Four estimates tested against bounds for the spin-1 XXZ model on a square

The bonds ⟨ij⟩ are 1–2, 1–4, 2–3, 3–4. H = Σ J [SᵢˣSⱼˣ + SᵢʸSⱼʸ + Δ SᵢᶻSⱼᶻ], in the sector whose total Sᶻ is N below its maximum. On which side of the lowest eigenvalue E₀ do the usual estimates from three moments of a state φ fall?
  (a) N = 4; J = 2; Δ = 1/2; φ is built from a configuration of lowest energy
  (b) N = 4; J = 2; Δ = 3; φ is built from a configuration of lowest energy
  (c) N = 4; J = 2; Δ = 2; φ is built from a configuration of lowest energy

Bounds are rounded outwards (lower ones down, upper ones up), while estimates and Ritz values are rounded to the nearest. Percentages come from the rounded numbers as printed.

(a) Turn sites 1 and 3 by π about z, which reverses the sign of the transverse terms (Marshall). Label each site by its number m of steps down from Sᶻ = 1, and write each coefficient as ψ times the root of the product of the binomial coefficients C(2, m). No off-diagonal element is positive, so by Perron–Frobenius some ground state is nonnegative and has every symmetry. Up to the site permutations (1 2 3 4) and (1 3), and flipping all spins, the amplitudes (with their weights) are ψ₁ on 2200 (4), ψ₂ on 2110 (32), ψ₃ on 2101 (16), ψ₄ on 2020 (2), ψ₅ on 1111 (16). The weight w counts the configurations that share an amplitude, times that product. H is symmetric for the squared norm Σ wψ², and ⟨H⟩ = Σ wψ(Hψ)/Σ wψ². On the amplitudes, H acts as
  (Hψ)₁ = −8ψ₂
  (Hψ)₂ = −ψ₁ − ψ₂ − 4ψ₃ − ψ₄ − 4ψ₅
  (Hψ)₃ = −8ψ₂
  (Hψ)₄ = −16ψ₂ − 4ψ₄
  (Hψ)₅ = −8ψ₂

φ = (0, 0, 0, 1, 0) has Hφ = (0, −1, 0, −4, 0) and H²φ = (8, 5, 8, 32, 8). Its means of H, H² and H³ are −8/2, 64/2, −416/2, so its energy is η = −4, with variance σ² = 16 and third central moment κ = 48. In the span of φ and Hφ, the Ritz values are η + y ± √(y² + σ²) with y = κ/(2σ²), here −5/2 ± √(9/4 + 16) ≈ −6.772, 1.772, and φ's squared overlap with the lower state is p = [1 + y/√(y² + σ²)]/2 ≈ 0.676.

For any positive ψ, the lowest level is a weighted average of the entry-by-entry ratios Hψ/ψ, as the overlap of ψ with that nonnegative ground state shows. So the least ratio is a lower bound (Barta), while ⟨H⟩ is an upper bound. ψ = (17, 22, 17, 55, 17) gives Hψ = (−176, −230, −176, −572, −176), with ratios of about −10.35, −10.45, −10.35, −10.4, −10.35. The least gives E₀ ≥ −115/11 ≥ −10.4546, and ⟨H⟩ = (−11968 − 161920 − 47872 − 62920 − 47872)/(1156 + 15488 + 4624 + 6050 + 4624) ≤ −10.4111.

Hence −10.4546 ≤ E₀ ≤ −10.4111, a gap of 0.68% of the trial energy's depth below the best unsymmetrized configuration (at −4). Numerically (uncertified) E₀ ≈ −10.4112, so the lower bound has over 99% of the slack.

Set against that enclosure, the estimates from φ (with the Ritz values and p unrounded) are
  Weinstein, η − σ: −8.000, above E₀
  Temple, η − σ²/(β − η) with the upper Ritz value for β: −6.772, above E₀
  Davidson, which multiplies the lower Ritz value's gain on η by 2 − p: −7.671, above E₀
  connected moments, η − σ⁴/κ: −9.333, above E₀
Temple's formula has returned the lower Ritz value, an upper bound: it needs a β that is at most the second level. Weinstein's interval η ± σ always holds some level, but here not the lowest.

(b) Now
  (Hψ)₁ = −8ψ₂
  (Hψ)₂ = −ψ₁ − 6ψ₂ − 4ψ₃ − ψ₄ − 4ψ₅
  (Hψ)₃ = −8ψ₂
  (Hψ)₄ = −16ψ₂ − 24ψ₄
  (Hψ)₅ = −8ψ₂

φ = (0, 0, 0, 1, 0) has Hφ = (0, −1, 0, −24, 0) and H²φ = (8, 30, 8, 592, 8). Its means of H, H² and H³ are −48/2, 1184/2, −29376/2, so η = −24, with σ² = 16 and κ = 288. The Ritz values are −15 ± √(81 + 16) ≈ −24.849, −5.151, and p ≈ 0.957.

ψ = (1, 3, 1, 48, 1) gives Hψ = (−24, −75, −24, −1200, −24), with ratios −24, −25, −24, −25, −24. The least gives E₀ ≥ −25, and ⟨H⟩ = (−96 − 7200 − 384 − 115200 − 384)/(4 + 288 + 16 + 4608 + 16) = −3424/137 ≤ −24.9927.

Hence −25 ≤ E₀ ≤ −24.9927, a gap of 0.74% of the trial energy's depth below the best unsymmetrized configuration (at −24). Numerically E₀ ≈ −24.99303, so the lower bound has 95% of the slack.

Set against that enclosure, the estimates from φ (with the Ritz values and p unrounded) are
  Weinstein: −28.000, below E₀
  Temple: −24.849, above E₀
  Davidson: −24.885, above E₀
  connected moments: −24.889, above E₀

(c) Now
  (Hψ)₁ = −8ψ₂
  (Hψ)₂ = −ψ₁ − 4ψ₂ − 4ψ₃ − ψ₄ − 4ψ₅
  (Hψ)₃ = −8ψ₂
  (Hψ)₄ = −16ψ₂ − 16ψ₄
  (Hψ)₅ = −8ψ₂

φ = (0, 0, 0, 1, 0) has Hφ = (0, −1, 0, −16, 0) and H²φ = (8, 20, 8, 272, 8). Its means of H, H² and H³ are −32/2, 544/2, −9344/2, so η = −16, with σ² = 16 and κ = 192. The Ritz values are −10 ± √(36 + 16) ≈ −17.211, −2.789, and p ≈ 0.916.

ψ = (3, 6, 3, 55, 3) gives Hψ = (−48, −106, −48, −976, −48), with ratios of about −16, −17.67, −16, −17.75, −16. The least gives E₀ ≥ −976/55 ≥ −17.7455, and ⟨H⟩ = (−576 − 20352 − 2304 − 107360 − 2304)/(36 + 1152 + 144 + 6050 + 144) ≤ −17.6582.

Hence −17.7455 ≤ E₀ ≤ −17.6582, a gap of 5.3% of the trial energy's depth below the best unsymmetrized configuration (at −16). Numerically E₀ ≈ −17.6679, so the lower bound has 89% of the slack.

Set against that enclosure, the estimates from φ (with the Ritz values and p unrounded) are
  Weinstein: −20.000, below E₀
  Temple: −17.211, above E₀
  Davidson: −17.313, above E₀
  connected moments: −17.333, above E₀